Temple's bound for He₂H₈¹¹⁺ as a bicapped square antiprism

Nuclei 1–4 (charge 1) are at height z = 0.48, 0.84 from the z axis, at azimuths 0°, 90°, 180° and 270°; nuclei 5–8 (charge 1) are at height z = −0.48, 0.84 from the z axis, at azimuths 45°, 135°, 225° and 315°; nucleus 9 (charge 2) is at (0,0,1.92); nucleus 10 (charge 2) is at (0,0,−1.92). They are held fixed. An electron in ℝ³, at distances r₁, …, r₁₀ from them, has H = −½Δ − 1/r₁ − … − 1/r₈ − 2/r₉ − 2/r₁₀ in atomic units. We enclose its ground energy E from a trial function's mean ⟨H⟩ and variance σ².

Bounds are rounded outwards (lower ones down, upper ones up), and gaps come from the printed numbers. Each basis's ⟨H⟩ and Eckart's numerator are rounded up, and ρ and Eckart's denominator down.

The point group D₄d makes the sites within {1–8} and {9,10} equivalent. The distances, which the sums use unrounded, are
site | to 1–8 | to 9,10 | others' charge/distance, summed | ⟨H⟩ in its 1s orbital
1 | 1.16 (×2), 1.19 (×2), 1.68, 1.83 (×2) | 1.67, 2.54 | 7.09 | −6.61
9 | 1.67 (×4), 2.54 (×4) | 3.84 | 4.49 | −6.48

The ground state has no node, so the group leaves it unchanged, and all trial functions below are invariant too. If ρ is at most the next level of that symmetry, then ⟨(H−E)(H−ρ)⟩ ≥ 0, so E ≥ ⟨H⟩ − σ²/(ρ − ⟨H⟩) once ⟨H⟩ < ρ. Birman–Schwinger with N Sturmian shells on each of the 10 sites and a bounded tail certifies these floors under the first three such levels:
N | lowest | second | third | time
2 | −14.3 | −11.5 | −9.53 | 20 ms
4 | −8.75 | −8.15 | −5.52 | 20 ms
6 | −8.55 | −6.91 | −5.02 | 30 ms
8 | −8.54 | −6.62 | −4.99 | 60 ms
12 | −8.53 | −6.51 | −4.98 | 0.3 s
18 | −8.524 | −6.479 | −4.973 | 3.9 s
So take ρ = −6.48.

As a first trial function u, add up
10e^(−1.2rᵢ²) + 4e^(−8rᵢ²) for i = 1–8;
3e^(−1.2rᵢ²) + 3e^(−8rᵢ²) for i = 9,10.
With T = −½Δ and V = T − H, normalized u has ⟨T⟩ = 0.95, ⟨V⟩ = 9.26, ‖Tu‖² = 2.31, 2⟨Tu,Vu⟩ = 21.18 and ⟨V²⟩ = 89.43. So ⟨H⟩ is in [−8.31, −8.30] and σ² = ‖Hu‖² − ⟨H⟩² ≈ 2.31 − 21.18 + 89.43 − 69.04, from unrounded integrals, is at most 1.53, which gives E ≥ −8.31 − 1.53/1.82 ≥ −9.16.

Now give each site Gaussians with exponents 0.06×2.5ʲ, j = 0–31 for s, 1–10 for p, 1–6 for d and 2–4 for f, and keep their combinations of that symmetry; the interval integrals take 20 s. Temple uses the Ritz vector, and Lehmann's bound is Temple's maximized over the basis, which grows in j or in angular momentum, whichever gives the smaller σ². The split is the percentage of σ² within 0.08 of a site, from 0.08 to 0.8, and beyond 0.8 (uncertified).
basis | size | ⟨H⟩ | σ² ≤ | split | Temple | Lehmann | its gap/(−E)
s, j≤3 | 8 | −8.308 | 2.20 | 27/52/21 | −9.52 | −9.43 | 13%
sp, j≤3 | 17 | −8.468 | 1.32 | 42/52/6 | −9.14 | −9.12 | 7.6%
sp, j≤6 | 32 | −8.514 | 0.622 | 79/17/4 | −8.82 | −8.80 | 3.4%
sp, j≤10 | 52 | −8.5160 | 0.176 | 60/23/17 | −8.603 | −8.594 | 0.92%
sp, j≤15 | 62 | −8.5160 | 0.0829 | 15/50/35 | −8.557 | −8.548 | 0.38%
spd, j≤15 | 86 | −8.52303 | 0.0110 | 96/3/1 | −8.5285 | −8.5281 | 0.059%
spd, j≤20 | 96 | −8.523037 | 0.00164 | 70/21/9 | −8.52384 | −8.52376 | 0.0085%
spd, j≤25 | 106 | −8.523037 | 0.000666 | 26/51/23 | −8.52337 | −8.52330 | 0.0031%
spdf, j≤25 | 121 | −8.5230565 | 0.000163 | 71/19/10 | −8.523137 | −8.523133 | 0.00090%
spdf, j≤31 | 133 | −8.5230565 | 6.28×10⁻⁵ | 22/51/27 | −8.523088 | −8.523085 | 0.00033%
In the last row Temple's bound is 6.28×10⁻⁵/2.04 ≈ 3.1×10⁻⁵ under ⟨H⟩, and beats the Sturmian floor −8.524.

Raising the top exponent from 55879 to 5.5×10⁶ divides σ² by 6.7 and lifts Temple's bound by 0.0047, while the unrounded ⟨H⟩ moves by 7×10⁻⁹. A missing cusp costs variance in proportion to (charge × ψ)² at the site. The best ψ has |ψ| = 0.39 at {1–8} and |ψ| = 0.15 at {9,10}, which, counting every site, predicts shares of 87% and 13%; within 0.08 of the sites, the row spd, j≤15 has 87% and 13%.

Leaving out some of the 133 functions moves the two unrounded bounds as follows:
left out | ⟨H⟩ rises by | Lehmann falls by
j>10 | 6.7×10⁻⁶ | 0.045
exponents up to 0.15 | 3.3×10⁻⁷ | 2.1×10⁻⁶
p | 0.0013 | 0.016
d | 0.0015 | 0.0044
f | 1.9×10⁻⁵ | 0.00017
those on {1–8} | 0.23 | 0.28
those on {9,10} | 0.0035 | 0.0016

The second level's floor from N = 2, −11.5, is under E itself and can't serve as ρ. With ρ = −8.15 from N = 4, Temple's last gap would be 0.00017 in place of 3.1×10⁻⁵. Ignoring symmetry, ρ couldn't exceed the first excited level, about −7.17 (uncertified), which would widen the gap at least 1.5-fold. Lehmann's method with two levels under ρ = −4.98 gives E ≥ −8.523073. Its floor for the second level of this symmetry, with the second Ritz value, puts that level in [−6.46626, −6.46614], which is [2.05679, 2.05694] above E. By Eckart's inequality, at most (⟨H⟩ − E)/(ρ − E) ≤ 1.7×10⁻⁵/2.04 ≤ 8.4×10⁻⁶ of the last Ritz vector's squared norm lies outside the true state. Altogether −8.523073 ≤ E ≤ −8.5230565.